A band-filling lower bound for the infinite-U Hubbard model on the Kekulé honeycomb lattice at n = 1/4

Spin-½ electrons move on an infinite two-dimensional lattice with sites A, B, C, D, E and F in each cell, and the operators c are projected so that no site is doubly occupied. Each cell's bonds, with the far end's cell offset in brackets, are of two types:
  α (in hexagons): A–B, A–F, B–C, C–D, D–E, E–F, with t = 1
  β (between hexagons): A–D(1,0), B–E(0,1), F–C(1,−1), with t = 0.3
Each site has three bonds.

  H = −Σ_bonds t T_ij,

with T_ij = Σ_σ (c†_iσ c_jσ + h.c.) and n_i = n_i↑ + n_i↓. There are n = 1/4 electrons per site, or 3/2 per cell, and e is the ground-state energy per site. How well does Pauli's principle for the projected operators bound e?

Bounds are rounded outwards (lower ones down, upper ones up), and a tiny safety margin can shift even round values. Gaps come from the printed numbers.

All sites are equivalent, so a ground state averaged over lattice symmetries and spin rotations has ⟨n_iσ⟩ = 1/8. The projected operators obey {c_iσ, c†_jσ} = δ_ij (1 − n_i,−σ), so a level ε of the hopping matrix holds at most 7/8 of an electron of each spin. For any μ,
  e ≥ 0.25μ + 2 avg f(ε), with f = min(0, τ) and τ = (7/8)(ε − μ),
where avg is the mean over the levels.

At wave vector k the levels solve ε⁶ − 6.27ε⁴ + (9.5643 − 1.38 cos k₁ − 1.38 cos k₂ − 1.38 cos(k₁ − k₂))ε² − 4.378729 + 1.2162 cos k₁ + 1.2162 cos k₂ − 0.18 cos(k₁ + k₂) + 1.2162 cos(k₁ − k₂) − 0.18 cos(2k₁ − k₂) − 0.18 cos(k₁ − 2k₂) = 0. Let w sum the products of t over the walks of j steps from A to each site. By j:
    1: 1 on B, F; 0.3 on D(1,0). Σw² = 2.09.
    2: 2.09 on A; 1 on C, E; 0.3 on E(0,1), C(1,−1), C(1,0), E(1,0). Σw² = 6.7281.
    3: 3.18 on B, F; 2 on D; 1.227 on D(1,0); 0.39 on F(0,1), B(1,−1); 0.3 on F(−1,1), B(0,−1), D(0,1), D(1,−1), B(1,0), F(1,0). Σw² = 26.574529.
    4: 6.7281 on A; 5.27 on C, E; 1.644 on E(0,1), C(1,−1), C(1,0), E(1,0); 0.6 on A(−1,0), A(1,0); 0.39 on A(−1,1), A(0,−1), A(0,1), A(1,−1); 0.3 on E(−1,1), C(0,−1), C(0,1), E(1,−1); 0.09 on E(1,1), C(2,−1). Σw² ≈ 113.33.
    5: 12.4913 on B, F; 10.72 on D; 5.30643 on D(1,0); 2.5272 on F(0,1), B(1,−1); 2.271 on 4 sites; 2.061 on D(0,1), D(1,−1); 0.69 on 4 sites; 0.39 on B(−1,1), F(0,−1); 0.3 on D(−1,1), D(0,−1); 0.207 on D(1,1), D(2,−1); 0.18 on D(2,0); 0.09 on 4 sites. Σw² ≈ 499.58.
The moment M_j = avg ε^j is (−1)^j w at the start, and M_2j = Σw². So M_2 = 2.09, M_4 = 6.7281, M_6 = 26.574529 and M_8 ≈ 113.33, and odd ones vanish. Numbers marked ≈ are rounded from exact fractions, which the later steps use.

A site's |t| add up to 2.3, so x = ε/2.3 lies in [−1, 1], and any polynomial p(x) ≤ f there gives a bound. It suffices that p ≤ 0 and p ≤ τ, which exact root isolation confirms. The mean of x^j is M_j/2.3^j, shown rounded where it is long.
  μ = −2.3: τ = 0.875ε + 2.0125, p = −0.001, and −0.575 + 2(−0.001) gives e ≥ −0.5770.
  μ = −1.7: τ = 0.875ε + 1.4875, p = −0.407x⁴ + 0.309x³ + 0.137x² − 0.074x − 0.024, and −0.425 + 2(−0.024 + 0.137 × 209/529 − 0.407 × 0.24043) gives e ≥ −0.5605.
  μ = −1.8: τ = 0.875ε + 1.575, p = −0.252x⁶ + 0.404x⁵ − 0.03x⁴ − 0.191x³ + 0.051x² + 0.022x − 0.008, and −0.45 + 2(−0.008 + 0.051 × 209/529 − 0.03 × 0.24043 − 0.252 × 0.17951) gives e ≥ −0.5307.
For the last, with each entry rounded from its exact value:
ε | τ | f | p
−2.3 | −0.438 | −0.438 | −0.474
−1.725 | 0.066 | 0 | −0.065
−1.15 | 0.569 | 0 | −0.001
−0.575 | 1.072 | 0 | −0.008
0 | 1.575 | 0 | −0.008
0.575 | 2.078 | 0 | −0.002
1.15 | 2.581 | 0 | −0.001
1.725 | 3.084 | 0 | −0.002
2.3 | 3.588 | 0 | −0.004

Upper bounds come from trial states. Uncorrelated sites, filled at random, have energy 0. A Fermi sea with one fixed spin direction on each site (a net spin of 0.12 per site) gives e ≤ −0.4428. Separate strips holding 7/9 of the bonds, in matrix-product states of bond dimension 120, give e ≤ −0.4632. A gap is the distance from a lower bound to −0.4632, relative to the energy 0.4632 gained over the uncorrelated sites.

Higher degrees use longer walks:
highest degree allowed | μ | lower bound | gap | seconds
2 | −2.3 | −0.5770 | 25% | 0.1
4 | −1.7 | −0.5605 | 21% | <0.1
6 | −1.8 | −0.5307 | 15% | <0.1
8 | −1.88 | −0.5271 | 14% | <0.1
12 | −1.87 | −0.5229 | 13% | 0.1
16 | −1.89 | −0.5208 | 12% | 0.2
24 | −1.91 | −0.5185 | 12% | 0.5

Without the projection, the degree-24 bound on the free band is −0.5238, a gap of 13%.

Anderson's bound instead spreads one cell of H − μN over equivalent terms of an operator h on the sites A00 B00 C00 D01 E01 F01, numbered from 1, and takes its lowest level over all particle numbers. Sites are named by position, so B10 is site B of cell (1,0). The best weights, at μ = −1.81, round to
  h = −6(T_12 + T_23 + T_45 + T_56)/4 − 0.9 T_25 + 4.72(n_1 + n_3 + n_4 + n_6)/4 + 6.14(n_2 + n_5)/2.
With 0, 1, 2, … electrons the lowest levels are about 0.00, −0.503, −0.503, 0.62, 1.88, 5.75, 10.86. The proved minimum gives e ≥ [−0.5034 − 1.81 × 1.5]/6 = −0.5364.
Below, n varies, and new upper bounds are from mean-field states.
n | no projection | degree 24 | cluster | upper bound
1/8 | −0.2738 | −0.2729 | −0.2876 | −0.2609
1/4 | −0.5238 | −0.5185 | −0.5364 | −0.4632
1/2 | −0.8882 | −0.8014 | −0.7417 | −0.6761
3/4 | −1.1481 | −0.7456 | −0.5364 | −0.4428
7/8 | −1.2570 | −0.4631 | −0.2876 | −0.2609
The cluster beats the degree-24 bound at n = 1/2, 3/4 and 7/8.

Result: −0.5185 ≤ e ≤ −0.4632, a gap of 12%. The lower bound comes from band filling at degree 24, by a separate certificate that is not shown. The best mean-field energy found, −0.4428, is too high by 0.0204 to 0.0757.